At which order in the interaction does each density-matrix bound fail? 4-pyrone (C₅H₄O₂) with C1–O1 at 1.8 Å, (10e, 9o)

The model geometry is planar C2v, with these bond lengths in Å: C1–O1 1.22; C1–C2, C1–C5 1.46; C2–C3, C4–C5 1.34; C3–O2, C4–O2 1.34; C2–H1, C5–H4 1.08; C3–H2, C4–H3 1.08. Angles: C5–C1–C2 112°, C3–C2–C1 121°, H1–C2–C1 118°, H2–C3–C2 124°. From there C1–O1 is set to 1.8 Å, the pieces moving rigidly. H is the Coulomb Hamiltonian of 10 electrons in the 9 active orbitals of a ¹A₁ CASSCF/6-31G solution, with 20 inner orbitals (12 a₁, 8 b₂) kept full. The orbitals listed are the canonical Hartree–Fock orbitals of this H. This finite model is defined by its integrals in double precision, and its lower bounds say nothing about the continuum.

Orbitals (C2v labels; main atomic weights):
1 (b₁): π(C3–O2, C4–O2); O2 2p 69%, C3/C4 2p 26%
2 (b₁): π(C–O, C–C); C2/C5 2p 47%, C1 2p 23%, O2 2p 15%
3 (a₂): π(C2–C3, C4–C5); C3/C4 2p 55%, C2/C5 2p 45%
4 (a₁): σ(C1–O1); C1 2p 45%, O1 2p 35%
5 (b₁): π on O1; O1 2p 84%
6 (b₁): π*(C–O); C3/C4 2p 41%, C1 2p 40%
7 (a₂): π*(C2–C3, C4–C5); C2/C5 2p 55%, C3/C4 2p 45%
8 (b₁): π*(C–C); C2/C5 2p 40%, C1 2p 34%
9 (a₁): σ*(C1–O1); O1 2p 64%, C1 2p 21%

The determinant Φ with occupations |222220000⟩ lies at −341.0354 hartree. E is H's lowest singlet eigenvalue, in millihartree (mEh) from there, and −E will be called the correlation energy. Now let F be Φ's Fock operator and H(λ) = F + λ(H − F), with integrals again in double precision. E(λ) is its lowest singlet eigenvalue minus ⟨Φ|H(λ)|Φ⟩. How do the lower bounds on E(λ)/λ² depend on λ?

Energy bounds are rounded outwards (lower ones down, upper ones up). The gaps and percentages that follow come from the printed numbers.

⟨H⟩ is linear in the one- and two-electron density matrices (the moments), so its minimum under conditions that every state obeys is a lower bound, here certified in interval arithmetic. The minimizing moments are called the optimum. With annihilators a, occupations n = a†a and their total N, ⟨B†B⟩ ≥ 0 for any linear combination B of monomials aa (D), a†a† (Q) or a†a (G). For aaa (T1) or a†aa (T2), the three-electron terms cancel in ⟨B†B + BB†⟩ ≥ 0. The moments are spin-invariant, and obey the sum rules ⟨X(N − 10)⟩ = ⟨XS_z⟩ = 0 for X = 1 or a†a.

The orbital energies are −711, −458, −436, −432, −343, 60, 148, 336, 360 mEh. As λ → 0, E/λ² tends to the MP2 energy. In it, moving electrons i,j → a,b gives −c(x² + y² − xy)/Δ, with the repulsion integrals x = (i,a|j,b) and y = (i,b|j,a), the rise Δ in orbital energies, and c = 1, 2 or 4 orderings of the indices. The largest terms are:
4,4 → 9,9: (4,9|4,9) = 174, so −174²/1584 = −19.1
4,5 → 6,9: (4,6|5,9) = 6 and (4,9|5,6) = 68, so −4×(6² + 68² − 6×68)/1195 = −14.2
2,4 → 6,9: (2,6|4,9) = 49 and (2,9|4,6) = 8, so −4×(49² + 8² − 49×8)/1310 = −6.3
3,3 → 7,7: (3,7|3,7) = 82, so −82²/1168 = −5.8
2,3 → 6,7: (2,6|3,7) = 43 and (2,7|3,6) = 8, so −4×(43² + 8² − 43×8)/1102 = −5.7
4,5 → 8,9: (4,8|5,9) = −4 and (4,9|5,8) = −46, so −4×(4² + 46² − 4×46)/1471 = −5.3
5,5 → 6,6: (5,6|5,6) = 59, so −59²/806 = −4.3
From unrounded integrals, all terms add up to −91.82 (uncertified).

Bounds on E/λ², from above by the numerically exact full-CI state Ψ, with each gap as a share of that correlation energy. Pauli caps each spin orbital at one electron, and – was not solved. At λ = 2, the lowest state is no longer one that resembles Φ.
λ | weight of Φ | upper | D+Pauli | DQ | DG | DQG | DQG+T1 | DQG+T1+T2
1/32 | 0.99993 | −92.56 | −132521 (143073%) | −431 (366%) | −108.61 (17%) | −101.75 (9.9%) | −94.58 (2.2%) | –
1/16 | 0.99971 | −93.34 | −66792 (71458%) | −425 (355%) | −109.74 (18%) | −102.69 (10%) | −95.36 (2.2%) | –
1/8 | 0.9988 | −95.0645 | −33895 (35555%) | −417 (339%) | −112.32 (18%) | −104.78 (10%) | −97.09 (2.1%) | −95.0697 (0.0055%)
1/4 | 0.9946 | −99.2071 | −17429 (17468%) | −412 (315%) | −118.68 (20%) | −109.89 (11%) | −101.38 (2.2%) | −99.2383 (0.031%)
1/2 | 0.9696 | −111.591 | −9219 (8161%) | −472 (323%) | −137.9 (24%) | −125.68 (13%) | −114.80 (2.9%) | −111.845 (0.23%)
1 | 0.533 | −185.55 | −5488 (2858%) | −1419 (665%) | −233.0 (26%) | −212.4 (14%) | −196.90 (6.1%) | −188.94 (1.8%)
2 | 0.000 | −410.285 | −3288 (701%) | −1386 (238%) | −448.7 (9.4%) | −419.34 (2.2%) | −411.653 (0.33%) | −410.662 (0.092%)
−1/2 | 0.9822 | −85.5679 | −19745 (22975%) | −2778 (3147%) | −101.32 (18%) | −95.78 (12%) | −89.94 (5.1%) | −85.6533 (0.10%)
−1 | 0.854 | −93.642 | −11393 (12067%) | −4140 (4321%) | −120.0 (28%) | −113.22 (21%) | −105.46 (13%) | −94.857 (1.3%)
seconds at λ = 1 | – | – | 0.1 | 0.2 | 0.2 | 0.2 | 0.8 | 6.2

If a gap in E goes as λᵖ, then doubling λ multiplies the gap in E/λ² by 2ᵖ⁻².
conditions | λ | p
D+Pauli | 1/32 to 1/16 | 2 + log₂(66698.66/132428.44) = 1.0
DQ | 1/32 to 1/16 | 2 + log₂(331.66/338.44) = 2.0
DG | 1/32 to 1/16 | 2 + log₂(16.40/16.05) = 2.0
DQG | 1/32 to 1/16 | 2 + log₂(9.35/9.19) = 2.0
DQG+T1 | 1/32 to 1/16 | 2 + log₂(2.02/2.02) = 2.0
DQG+T1+T2 | 1/8 to 1/4 | 2 + log₂(0.0312/0.0052) = 4.6
To judge by these couplings: D+Pauli fails already at first order; DQ, DG, DQG and DQG+T1 get the second-order (MP2) term wrong; DQG+T1+T2 has an error that falls much faster than λ².

An eigenvalue is the least value of a condition's mean square over B with coefficients of norm 1. These are uncertified, like the moments below (– if above −10⁻⁵).
λ | 1/8 | 1/4 | 1/2 | 1 | 2 | −1/2 | −1
G at the DQ optimum | −0.031 | −0.12 | −0.46 | −3.0 | −2.9 | −2.8 | −3.0
T1 at the DQG optimum | −0.00015 | −0.00062 | −0.0033 | −0.024 | −0.20 | −0.0014 | −0.0094
T2 at the DQG optimum | −0.00033 | −0.0014 | −0.0066 | −0.035 | −0.24 | −0.0027 | −0.022

At λ = 1/4, the DQ optimum violates G, for example on orbitals 2 [π(C–O, C–C)] and 3 [π(C2–C3, C4–C5)]. Take B₁ = a†₃↓a₂↓ and B₂ = a†₂↑a₃↑.
rounded mean of | Ψ | DQ
B₁†B₁ = n₂↓(1−n₃↓) = n₂↓ − n₂↓n₃↓ | 0.001 | 0.000
B₂†B₂ = (1−n₂↑)n₃↑ = n₃↑ − n₂↑n₃↑ | 0.001 | −0.001
B₁†B₂ = a†₂↓a₃↓a†₂↑a₃↑ = a†₂↑a†₂↓a₃↓a₃↑ | 0.000 | 0.005
The last column's −0.001 for B₂ is already impossible, and the cross term makes it worse. For B = B₁ − B₂, ⟨B†B⟩ = 0.000 − 0.001 − 2×0.005 = −0.011, against 0.002 in Ψ.

At λ = 1/4, the DQG optimum violates T1, for example on orbitals 4 [σ(C1–O1)], 7 [π*(C2–C3, C4–C5)] and 9 [σ*(C1–O1)]. Take B₁ = a₉↓a₉↑a₇↑ and B₂ = a₇↑a₄↓a₄↑ (braces are anticommutators).
rounded mean of | Ψ | DQG
{B₁†, B₁} = n₇↑n₉↑n₉↓ + (1−n₇↑)(1−n₉↑)(1−n₉↓) = 1 − n₇↑ − n₉↑ − n₉↓ + n₇↑n₉↑ + n₇↑n₉↓ + n₉↑n₉↓ | 0.9964 | 0.9979
{B₂†, B₂} = n₄↑n₄↓n₇↑ + (1−n₄↑)(1−n₄↓)(1−n₇↑) | 0.0020 | 0.0005
{B₁†, B₂} = [n₇↑ + (1−n₇↑)]a†₉↑a†₉↓a₄↓a₄↑ = a†₉↑a†₉↓a₄↓a₄↑ | −0.0290 | −0.0294
In the last column the cross term's size exceeds the Cauchy–Schwarz limit √(0.9979×0.0005) = 0.0223. For B = B₁ + 25B₂, ⟨B†B + BB†⟩ = 0.9979 + 625×0.0005 − 50×0.0294 = −0.1596, against 0.7964 in Ψ.

At λ = 1/4, the DQG optimum violates T2, for example on orbitals 4 [σ(C1–O1)], 7 [π*(C2–C3, C4–C5)] and 9 [σ*(C1–O1)]. Take B₁ = a†₄↓a₉↑a₇↑ and B₂ = a†₉↓a₇↑a₄↑.
rounded mean of | Ψ | DQG
{B₁†, B₁} = (1−n₄↓)n₇↑n₉↑ + n₄↓(1−n₇↑)(1−n₉↑) = n₄↓ − n₄↓n₇↑ − n₄↓n₉↑ + n₇↑n₉↑ | 0.99637 | 0.99781
{B₂†, B₂} = n₄↑n₇↑(1−n₉↓) + (1−n₄↑)(1−n₇↑)n₉↓ | 0.00191 | 0.00055
{B₁†, B₂} = [n₇↑ + (1−n₇↑)]a†₉↑a†₉↓a₄↓a₄↑ = a†₉↑a†₉↓a₄↓a₄↑ | −0.02904 | −0.02936
In the last column the cross term's size exceeds the Cauchy–Schwarz limit √(0.99781×0.00055) = 0.02343. For B = B₁ + 25B₂, ⟨B†B + BB†⟩ = 0.99781 + 625×0.00055 − 50×0.02936 = −0.12644, against 0.73812 in Ψ.

At λ = 2, the DQ optimum violates G, for example on orbitals 1 [π(C3–O2, C4–O2)] and 4 [σ(C1–O1)]. For B = a†₁↑a₄↑, B†B = (1−n₁↑)n₄↑ = n₄↑ − n₁↑n₄↑ has the mean 0.031 in Ψ, but −0.740 in that optimum.

At λ = −1, the DG optimum violates Q, for example on orbitals 1 [π(C3–O2, C4–O2)] and 4 [σ(C1–O1)]. Take B₁ = a†₄↑a†₄↓ and B₂ = a†₁↑a†₁↓.
rounded mean of | Ψ | DG
B₁†B₁ = (1−n₄↑)(1−n₄↓) = 1 − n₄↑ − n₄↓ + n₄↑n₄↓ | 0.009 | 0.022
B₂†B₂ = (1−n₁↑)(1−n₁↓) = 1 − n₁↑ − n₁↓ + n₁↑n₁↓ | 0.001 | 0.008
B₁†B₂ = a₄↓a₄↑a†₁↑a†₁↓ = a†₁↑a†₁↓a₄↓a₄↑ | 0.000 | 0.020
In the last column the cross term's size exceeds the Cauchy–Schwarz limit √(0.022×0.008) = 0.013. For B = B₁ − B₂, ⟨B†B⟩ = 0.022 + 0.008 − 2×0.020 = −0.010, against 0.010 in Ψ.

The DQ gap is 26 times the DG gap with repulsion (λ = 1), and 154 times it with attraction (λ = −1).